Two-electron density-matrix bounds for singlet HBC, (8e, 9o)

The model geometry, chosen for the singlet, is linear, with these bond lengths in Å: B–C 1.47; B–H 1.19. H is the Coulomb Hamiltonian of 8 electrons in the 9 natural orbitals of a ¹A₁ CASSCF/cc-pVDZ solution, with 2 inner orbitals (2 a₁) kept full. This finite model is defined by its integrals in double precision, and its lower bounds say nothing about the continuum.

Orbitals (C2v labels; main atomic weights; outer means beyond the valence shells):
1 (a₁): σ(B–H); H 1s 47%, B 2s 30%
2 (a₁): σ(B–C); C 2s 43%, B 2p 29%
3 (b₂): π(B–C); C 2p 54%, B 2p 46%
4 (a₁): σ on C; C 2p 58%, C 2s 37%
5 (b₁): C 2pπ
6 (b₂): π*(B–C); B 2p 53%, C 2p 46%
7 (a₁): σ*(B–C, B–H); B 2s 51%, H 1s 22%
8 (a₁): σ*(B–C, B–H); B 2p 45%, H 1s 30%
9 (b₁): partly outer π

The determinant Φ with occupations |222200000⟩ lies at −62.8987 hartree. E is H's lowest singlet eigenvalue, in millihartree (mEh) from there, and −E will be called the correlation energy. How closely does each positivity condition bound E, and what does it forbid?

Energy bounds are rounded outwards (lower ones down, upper ones up). The gaps and percentages that follow come from the printed numbers, and are rounded down where marked ≥.

⟨H⟩ is linear in the one- and two-electron density matrices (the moments), so its minimum under conditions that every state obeys is a lower bound, here certified in interval arithmetic. The minimizing moments are called the optimum. With annihilators a, occupations n = a†a and their total N, ⟨B†B⟩ ≥ 0 for any linear combination B of monomials aa (D), a†a† (Q) or a†a (G). For aaa (T1) or a†aa (T2), the three-electron terms cancel in ⟨B†B + BB†⟩ ≥ 0. The moments are spin-invariant, and obey the sum rules ⟨X(N − 8)⟩ = ⟨XS_z⟩ = 0 for X = 1 or a†a. So the 8 electrons form 10 singlet and 18 triplet pairs, and the 10 holes 15 and 30. The 570 distinct moments fill blocks of these sizes.
operators | A₁ | A₂ | B₁ | B₂
D, Q, spin 0 | 21 | 4 | 10 | 10
D, Q, spin 1 | 12 | 4 | 10 | 10
G, spin 0 | 33 | 8 | 20 | 20
G, spin 1 | 33 | 8 | 20 | 20
T1, spin 1/2 | 80 | 40 | 60 | 60
T1, spin 3/2 | 20 | 20 | 22 | 22
T2, spin 1/2 | 245 | 120 | 182 | 182
T2, spin 3/2 | 100 | 60 | 82 | 82

H couples Φ by V = 70 mEh to a function with occupations |222020000⟩ that lies Δ = 284 above it, so those two alone reach about Δ/2 − √(V² + Δ²/4) = −16. Full CI (1,436 ¹A₁ functions) gives a state Ψ with the leading weights |222200000⟩ 0.890, |222020000⟩ 0.034, |220202000⟩ 0.028, |211201100⟩ 0.0052, |221101100⟩ 0.0048, |212110001⟩ 0.0040 and occupations 1.980, 1.965, 1.919, 1.906, 0.093, 0.081, 0.029, 0.013, 0.013. Another singlet lies only about 48 mEh higher, so an optimum may resemble a mixture of states more than Ψ. Ψ proves E ≤ −109.367 and is numerically exact, so a lower bound's gap to that is its own slack. Among cheaper upper bounds, CISD (75 functions) gives −101.6, CISDT (287 functions) gives −102.3 and CISDTQ (747 functions) gives −109.172.

In the ladder, Pauli caps each spin orbital at one electron. An eigenvalue is the least value of a condition's mean square over B with coefficients of norm 1, and the last column has those below −10⁻⁵ of the next two conditions, at each optimum.
conditions | E ≥ | gap | gap over −E | seconds | eigenvalues
D | −4507 | 4397.633 | 4021% | 0.3 | Q −3.0, G −12
D+Pauli | −2988 | 2878.633 | 2632% | 0.3 | Q −1.0, G −4.1
DQ | −1334 | 1224.633 | 1120% | 0.2 | G −2.8, T1 −0.49
DG | −155.4 | 46.033 | 42% | 0.3 | Q −0.13, T1 −0.14
DQG | −138.1 | 28.733 | 26% | 0.4 | T1 −0.026, T2 −0.030
DQG+T1 | −122.85 | 13.483 | 12% | 0.8 | T2 −0.0084
DQG+T2 | −110.211 | 0.844 | 0.77% | 7.3 | –
DQG+T1+T2 | −110.211 | 0.844 | 0.77% | 5.7 | –

D alone lets orbital 1 [σ(B–H)] hold 3.91 electrons, and Pauli closes 35% of the D gap.

The D+Pauli optimum violates Q, for example on orbital 1 [σ(B–H)]. For B = a†₁↑a†₁↓, B†B = (1−n₁↑)(1−n₁↓) = 1 − n₁↑ − n₁↓ + n₁↑n₁↓ has the mean 0.008 in Ψ, but −0.985 in that optimum. In all, Q closes 57% of the D+Pauli gap. Imposing this inequality alone gives E ≥ −2527, or 28% of the gain from Q.

The DQ optimum violates G, for example on orbitals 3 [π(B–C)] and 6 [π*(B–C)]. Take B₁ = a†₆↑a₃↓ and B₂ = a†₃↑a₆↓.
rounded mean of | Ψ | DQ
B₁†B₁ = n₃↓(1−n₆↑) = n₃↓ − n₃↓n₆↑ | 0.951 | −0.025
B₂†B₂ = (1−n₃↑)n₆↓ = n₆↓ − n₃↑n₆↓ | 0.032 | −0.070
B₁†B₂ = a†₃↓a₆↑a†₃↑a₆↓ = −a†₃↑a†₃↓a₆↓a₆↑ | 0.170 | 0.779
The last column's −0.070 for B₂ is already impossible, and the cross term makes it worse. For B = B₁ − B₂, ⟨B†B⟩ = −0.025 − 0.070 − 2×0.779 = −1.653, against 0.643 in Ψ. In all, G closes 98% of the DQ gap. Imposing this 2×2 block alone gives E ≥ −1324, or 0.8% of the gain from G. All of G on these 2 orbitals gives E ≥ −1316, or 1.5% of that gain.

The DG optimum violates Q, for example on orbitals 4 [σ on C] and 5 [C 2pπ]. Take B₁ = a†₅↑a†₅↓ and B₂ = a†₄↑a†₄↓.
rounded mean of | Ψ | DG
B₁†B₁ = (1−n₅↑)(1−n₅↓) = 1 − n₅↑ − n₅↓ + n₅↑n₅↓ | 0.950 | 0.770
B₂†B₂ = (1−n₄↑)(1−n₄↓) = 1 − n₄↑ − n₄↓ + n₄↑n₄↓ | 0.040 | 0.024
B₁†B₂ = a₅↓a₅↑a†₄↑a†₄↓ = a†₄↑a†₄↓a₅↓a₅↑ | −0.186 | −0.203
In the last column the cross term's size exceeds the Cauchy–Schwarz limit √(0.770×0.024) = 0.136. For B = B₁ + 3B₂, ⟨B†B⟩ = 0.770 + 9×0.024 − 6×0.203 = −0.232, against 0.194 in Ψ. In all, Q closes 38% of the DG gap. Imposing this 2×2 block alone gives E ≥ −154.8, or 3.5% of the gain from Q. All of Q on these 2 orbitals gives E ≥ −154.8, or 3.5% of that gain.

The DQG optimum violates T1, for example on orbitals 3 [π(B–C)], 4 [σ on C] and 6 [π*(B–C)]. Take B₁ = a₆↑a₄↓a₄↑ and B₂ = a₆↑a₃↓a₃↑ (braces are anticommutators).
rounded mean of | Ψ | DQG
{B₁†, B₁} = n₄↑n₄↓n₆↑ + (1−n₄↑)(1−n₄↓)(1−n₆↑) = 1 − n₄↑ − n₄↓ − n₆↑ + n₄↑n₄↓ + n₄↑n₆↑ + n₄↓n₆↑ | 0.071 | 0.044
{B₂†, B₂} = n₃↑n₃↓n₆↑ + (1−n₃↑)(1−n₃↓)(1−n₆↑) | 0.004 | 0.007
{B₁†, B₂} = [n₆↑ + (1−n₆↑)]a†₄↑a†₄↓a₃↓a₃↑ = a†₄↑a†₄↓a₃↓a₃↑ | 0.012 | 0.027
In the last column the cross term's size exceeds the Cauchy–Schwarz limit √(0.044×0.007) = 0.018. For B = B₁ − 2B₂, ⟨B†B + BB†⟩ = 0.044 + 4×0.007 − 4×0.027 = −0.036, against 0.039 in Ψ. In all, T1 closes 53% of the DQG gap. Imposing this 2×2 block alone gains next to nothing. All of T1 on these 3 orbitals gains next to nothing.

The DQG optimum violates T2, for example on orbitals 3 [π(B–C)], 6 [π*(B–C)] and 7 [σ*(B–C, B–H)]. For B = a†₇↓a₆↑a₃↑, {B†, B} = n₃↑n₆↑(1−n₇↓) + (1−n₃↑)(1−n₆↑)n₇↓ = n₇↓ + n₃↑n₆↑ − n₃↑n₇↓ − n₆↑n₇↓ has the mean 0.003 in Ψ, but −0.005 in that optimum. In all, T2 closes 97% of the DQG gap. Imposing this inequality alone gains next to nothing. All of T2 on these 3 orbitals gives E ≥ −137.7, or 1.4% of the gain from T2.

The DQG+T1 optimum violates T2, for example on orbitals 4 [σ on C], 5 [C 2pπ] and 9 [partly outer π]. Take B₁ = a†₉↓a₅↑a₄↑ and B₂ = a†₉↓a₉↑a₄↑.
rounded mean of | Ψ | DQG+T1
{B₁†, B₁} = n₄↑n₅↑(1−n₉↓) + (1−n₄↑)(1−n₅↑)n₉↓ = n₉↓ + n₄↑n₅↑ − n₄↑n₉↓ − n₅↑n₉↓ | 0.0060 | 0.0287
{B₂†, B₂} = n₄↑n₉↑(1−n₉↓) + (1−n₄↑)(1−n₉↑)n₉↓ | 0.0021 | 0.0011
{B₁†, B₂} = [n₄↑(1−n₉↓) − (1−n₄↑)n₉↓]a†₅↑a₉↑ = (n₄↑ − n₉↓)a†₅↑a₉↑ | −0.0020 | −0.0101
In the last column the cross term's size exceeds the Cauchy–Schwarz limit √(0.0287×0.0011) = 0.0056. For B = B₁ + 2B₂, ⟨B†B + BB†⟩ = 0.0287 + 4×0.0011 − 4×0.0101 = −0.0073, against 0.0064 in Ψ. In all, T2 closes 94% of the DQG+T1 gap. Imposing this 2×2 block alone gives E ≥ −122.62, or 1.8% of the gain from T2. All of T2 on these 3 orbitals gives E ≥ −122.30, or 4.4% of that gain.

The optima's moments, here and above, are uncertified. In this selection, n with no arrow counts both spins, and S is an orbital's spin.
rounded mean of | Ψ | DQG+T1+T2 | DQG+T1 | DQG | DQ
n₁ | 1.980 | 1.980 | 1.973 | 1.969 | 1.030
n₂ | 1.965 | 1.964 | 1.956 | 1.953 | 1.149
n₃ | 1.919 | 1.916 | 1.859 | 1.775 | 1.030
n₄ | 1.906 | 1.902 | 1.885 | 1.869 | 1.013
n₅ | 0.093 | 0.098 | 0.162 | 0.242 | 0.995
n₆ | 0.081 | 0.083 | 0.091 | 0.098 | 0.941
n₇ | 0.029 | 0.030 | 0.038 | 0.043 | 0.909
n₈ | 0.013 | 0.013 | 0.015 | 0.018 | 0.773
n₉ | 0.013 | 0.013 | 0.020 | 0.034 | 0.160
a†₅↑a†₅↓a₄↓a₄↑ | −0.186 | −0.189 | −0.169 | −0.151 | 0.153
a†₆↑a†₆↓a₃↓a₃↑ | −0.170 | −0.170 | −0.169 | −0.152 | −0.779
a†₅↑a†₅↓a₂↓a₂↑ | −0.057 | −0.057 | −0.065 | −0.062 | −0.165
S₃·S₆ | −0.007 | −0.007 | −0.005 | −0.009 | 0.810
S₆·S₇ | −0.005 | −0.005 | −0.008 | −0.007 | −0.065

So −110.211 ≤ E ≤ −109.367. CISD provably holds at least 101.6/138.1 ≥ 73.5% of the correlation energy by DQG, and 101.6/110.211 ≥ 92.1% by DQG+T1+T2.